Charge transfer with five strictly correlated electrons on 10 sites of a square lattice

A finite lattice model has five electrons, at most two per site. The sites are A (0,0), B (1,0), C (2,0), D (1,1), E (2,1), F (0,2), G (1,2), H (2,2), J (3,2), K (2,3):

  A B C
    D E
  F G H J
      K

The softened Coulomb pair energy 200/√(r² + 1) is rounded to w = 141, 115, 89, 82, 67, 63, 60, 53 at squared distances r² = 1, 2, 4, 5, 8, 9, 10, 13. A pair on one site has w = 200. For 0 ≤ x ≤ 0.9 the mean occupations are ρ = A 0.4, B 0.3, C 0.8, D x, E 0.7, F 0.9 − x, G x, H 0.6, J 0.9 − x, K 0.4. A plan is a mixture of configurations (lists of occupied sites) with these means, and V(x) is the least mean repulsion of any plan.

The pair energies are
    A   B   C   D   E   F   G   H   J   K
A 200 141  89 115  82  89  82  67  53  53
B     200 141 141 115  82  89  82  67  60
C         200 115 141  67  82  89  82  63
D             200 141 115 141 115  82  82
E                 200  82 115 141 115  89
F                     200 141  89  63  82
G                         200 141  89 115
H                             200 141 141
J                                 200 115
K                                     200

Lower bounds. For a potential u on the sites, let c be the least of repulsion minus summed u over the 1452 configurations. Averaging over a plan gives V(x) ≥ c + Σ u_i ρ_i(x), a line of slope u_D + u_G − u_F − u_J. Each u below is optimal at the stated x, and a configuration that attains c is in brackets.
1. At x = 0, u = (0, 74, 103, 129, 177, 17, 84, 143, 70, 36) has c = 936 − 440 = 496 (ACEFH) and Σuρ = 407 + 126x, so V ≥ 903 + 126x.
2. At x = 0.9, u = (0, 100, 96, 188, 181, 0, 122, 141, 15, 8) has c = 1095 − 606 = 489 (ACDEH) and Σuρ = 334.8 + 295x, so V ≥ 823.8 + 295x.
3. Lines 1 and 2 cross at x ≈ 0.47, where u = (0, 93, 86, 159, 171, 11, 104, 134, 34, 16) has c = 929 − 395 = 534 (ACDHK) and Σuρ = 343.7 + 218x, so V ≥ 877.7 + 218x.
4. Lines 1 and 3 cross at x ≈ 0.28, where u = (0, 93, 119, 148, 193, 29, 111, 155, 67, 48) has c = 936 − 496 = 440 (ACEFH) and Σuρ = 456.8 + 163x, so V ≥ 896.8 + 163x.
5. Lines 2 and 3 cross at x = 0.7, where u = (0, 100, 96, 174, 167, 22, 130, 142, 30, 23) has c = 1036 − 542 = 494 (ACDGH) and Σuρ = 364.9 + 252x, so V ≥ 858.9 + 252x.
6. Lines 1 and 4 cross at x ≈ 0.17, where u = (0, 74, 103, 129, 177, 29, 108, 155, 70, 48) has c = 936 − 464 = 472 (ACEFH) and Σuρ = 429.8 + 138x, so V ≥ 901.8 + 138x.
7. Lines 3 and 4 cross at x ≈ 0.35, where u = (0, 93, 101, 148, 175, 11, 93, 137, 49, 30) has c = 936 − 424 = 512 (ACEFH) and Σuρ = 379.4 + 181x, so V ≥ 891.4 + 181x.
8. Lines 3 and 5 cross at x ≈ 0.55, where u = (0, 99, 91, 169, 170, 22, 125, 144, 33, 26) has c = 929 − 430 = 499 (ACDHK) and Σuρ = 367.8 + 239x, so V ≥ 866.8 + 239x.
9. Lines 2 and 5 cross at x ≈ 0.82, where u = (0, 100, 96, 181, 174, 0, 115, 134, 15, 8) has c = 1095 − 585 = 510 (ACDEH) and Σuρ = 325.7 + 281x, so V ≥ 835.7 + 281x.
10. Lines 3 and 7 cross at x ≈ 0.37, where u = (0, 99, 110, 162, 192, 14, 113, 157, 58, 39) has c = 1029 − 572 = 457 (ACEGH) and Σuρ = 426.7 + 203x, so V ≥ 883.7 + 203x.
11. Lines 3 and 8 cross at x ≈ 0.52, where u = (0, 99, 91, 165, 170, 18, 117, 140, 33, 22) has c = 929 − 418 = 511 (ACDHK) and Σuρ = 360.2 + 231x, so V ≥ 871.2 + 231x.
12. Lines 5 and 8 cross at x ≈ 0.61, where u = (0, 99, 95, 173, 166, 22, 129, 140, 29, 22) has c = 1036 − 537 = 499 (ACDGH) and Σuρ = 360.6 + 251x, so V ≥ 859.6 + 251x.

Upper bounds. At both ends, and wherever the highest line changes, a plan attains it:
x = 0: 0.3 CEFJK + 0.2 ACFHJ + 0.2 BEFHJ + 0.1 ACEFJ + 0.1 ACEHK + 0.1 BCFHJ costs 0.3·899 + 0.2·829 + 0.2·977 + 0.1·863 + 0.1·955 + 0.1·903 = 903.
Lines 1 and 6, x = 1.2/12 = 0.1: 0.2 CEFJK + 0.1 ACEFH + 0.1 ACEGJ + 0.1 ACEHK + 0.1 ACFHJ + 0.1 BCFHJ + 0.1 BEFHJ + 0.1 BEFJK + 0.1 CDFHJ costs 0.2·899 + 0.1·936 + 0.1·930 + 0.1·955 + 0.1·829 + 0.1·903 + 0.1·977 + 0.1·870 + 0.1·958 = 915.6.
Lines 6 and 4, x = 5/25 = 0.2: 0.2 ACEGJ + 0.2 BEFJK + 0.2 CDFHJ + 0.1 ACEFH + 0.1 ACEHK + 0.1 BCFHJ + 0.1 CEFHK costs 0.2·930 + 0.2·870 + 0.2·958 + 0.1·936 + 0.1·955 + 0.1·903 + 0.1·984 = 929.4.
Lines 4 and 7, x = 5.4/18 = 0.3: 0.3 CDFHJ + 0.2 ACEGK + 0.2 BEFHJ + 0.1 ACEGJ + 0.1 ACEHK + 0.1 BCEFK costs 0.3·958 + 0.2·911 + 0.2·977 + 0.1·930 + 0.1·955 + 0.1·922 = 945.7.
Lines 7 and 10, x = 7.7/22 = 0.35: 0.3 ACEGK + 0.3 CDFHJ + 0.15 BEFHJ + 0.1 BCEFH + 0.05 ACEGJ + 0.05 ACEHK + 0.05 BDEJK costs 0.3·911 + 0.3·958 + 0.15·977 + 0.1·1029 + 0.05·930 + 0.05·955 + 0.05·1007 = 954.75.
Lines 10 and 3, x = 6/15 = 0.4: 0.3 ACEGK + 0.3 CDFHJ + 0.1 ACEGH + 0.1 BCEFH + 0.1 BDEJK + 0.1 BEFHJ costs 0.3·911 + 0.3·958 + 0.1·1029 + 0.1·1029 + 0.1·1007 + 0.1·977 = 964.9.
Lines 3 and 11, x = 6.5/13 = 0.5: 0.3 ACEGK + 0.3 CDFHJ + 0.1 ACEGH + 0.1 BCEFH + 0.1 BDEGJ + 0.1 BDEHK costs 0.3·911 + 0.3·958 + 0.1·1029 + 0.1·1029 + 0.1·1095 + 0.1·1107 = 986.7.
Lines 11 and 8, x = 4.4/8 = 0.55: 0.25 CDFHJ + 0.2 ACEGK + 0.15 ACEGH + 0.1 BCEGK + 0.1 BDEGJ + 0.05 ACDHK + 0.05 BDEFH + 0.05 BDEHK + 0.05 CDEFH costs 0.25·958 + 0.2·911 + 0.15·1029 + 0.1·1010 + 0.1·1095 + 0.05·929 + 0.05·1103 + 0.05·1107 + 0.05·1095 = 998.25.
Lines 8 and 12, x = 7.2/12 = 0.6: 0.2 ACEGH + 0.2 CDFHJ + 0.1 ACDHK + 0.1 ACEGK + 0.1 BCEGK + 0.1 BDEGJ + 0.1 BDEGK + 0.1 CDEFH costs 0.2·1029 + 0.2·958 + 0.1·929 + 0.1·911 + 0.1·1010 + 0.1·1095 + 0.1·1088 + 0.1·1095 = 1010.2.
Lines 12 and 5, x = 0.7: 0.2 ACEGH + 0.1 ACDGH + 0.1 ACDHK + 0.1 BCEGK + 0.1 BDEGJ + 0.1 BDEGK + 0.1 CDEFH + 0.1 CDEGK + 0.1 CDFHJ costs 0.2·1029 + 0.1·1036 + 0.1·929 + 0.1·1010 + 0.1·1095 + 0.1·1088 + 0.1·1095 + 0.1·1084 + 0.1·958 = 1035.3.
Lines 5 and 9, x = 23.2/29 = 0.8: 0.2 ACEGH + 0.2 CDEGK + 0.1 ACDGH + 0.1 ACDHK + 0.1 BCDGH + 0.1 BDEGJ + 0.1 BDEGK + 0.1 CDEFH costs 0.2·1029 + 0.2·1084 + 0.1·1036 + 0.1·929 + 0.1·1136 + 0.1·1095 + 0.1·1088 + 0.1·1095 = 1060.5.
Lines 9 and 2, x = 11.9/14 = 0.85: 0.25 CDEGK + 0.2 ACDGH + 0.15 ACEGH + 0.1 BCDGH + 0.1 BDEGK + 0.05 ACDEH + 0.05 BDEGJ + 0.05 BDEHK + 0.05 CDEFH costs 0.25·1084 + 0.2·1036 + 0.15·1029 + 0.1·1136 + 0.1·1088 + 0.05·1095 + 0.05·1095 + 0.05·1107 + 0.05·1095 = 1074.55.
x = 0.9: 0.3 CDEGK + 0.2 ACDGH + 0.1 ACDEH + 0.1 ACEGH + 0.1 BCDGH + 0.1 BDEGH + 0.1 BDEGK costs 0.3·1084 + 0.2·1036 + 0.1·1095 + 0.1·1029 + 0.1·1136 + 0.1·1221 + 0.1·1088 = 1089.3.
Mixing neighbouring plans attains it in between, so V is exact throughout. Its greatest sag below its end-to-end chord is 20.9, and relative to that the largest gap was 85% with 2 lines, 24% with 3 or 4, 4.1% with 5 or 6, 3.4% with 7, 2.3% with 8, 2.1% with 9, 1.2% with 10 and 0.44% with 11.

At a kink two potentials are optimal, so their difference stops a combination of counts n from fluctuating:
x | slope | in every optimal plan
0.1 | 126 → 138 | 2n(G) + n(FHK) = 2
0.2 | 138 → 163 | 19n(BD) + 16n(CE) + 3n(G) − 3n(J) = 32, and also n(BCDE) = 2
0.3 | 163 → 181 | n(ABD) = 1
0.35 | 181 → 203 | 11n(GH) + 8n(E) + 5n(D) − 3n(B) − 6n(F) − 9n(A) = 10, and also n(DEGH) = 2
0.4 | 203 → 218 | 24n(A) + 21n(DF) + 18n(B) + 15n(G) + 3n(E) + n(HK) = 43, and also n(CEJ) = 2
0.5 | 218 → 231 | 7n(G) + n(F) − n(C) − 6n(A) − 7n(EJ) = −7
0.55 | 231 → 239 | 2n(G) + n(DFHK) = 3
0.6 | 239 → 251 | 2n(CDG) + n(ABF) = 5
0.7 | 251 → 252 | n(H) − n(AF) = 0
0.8 | 252 → 281 | 22n(DE) + 15n(ABC) + 7n(H) − 7n(F) = 59, and also n(ABCDE) = 3
0.85 | 281 → 295 | n(DEGH) = 3
For any bias b between 252 and 281, V(x) − bx is least at x = 0.8.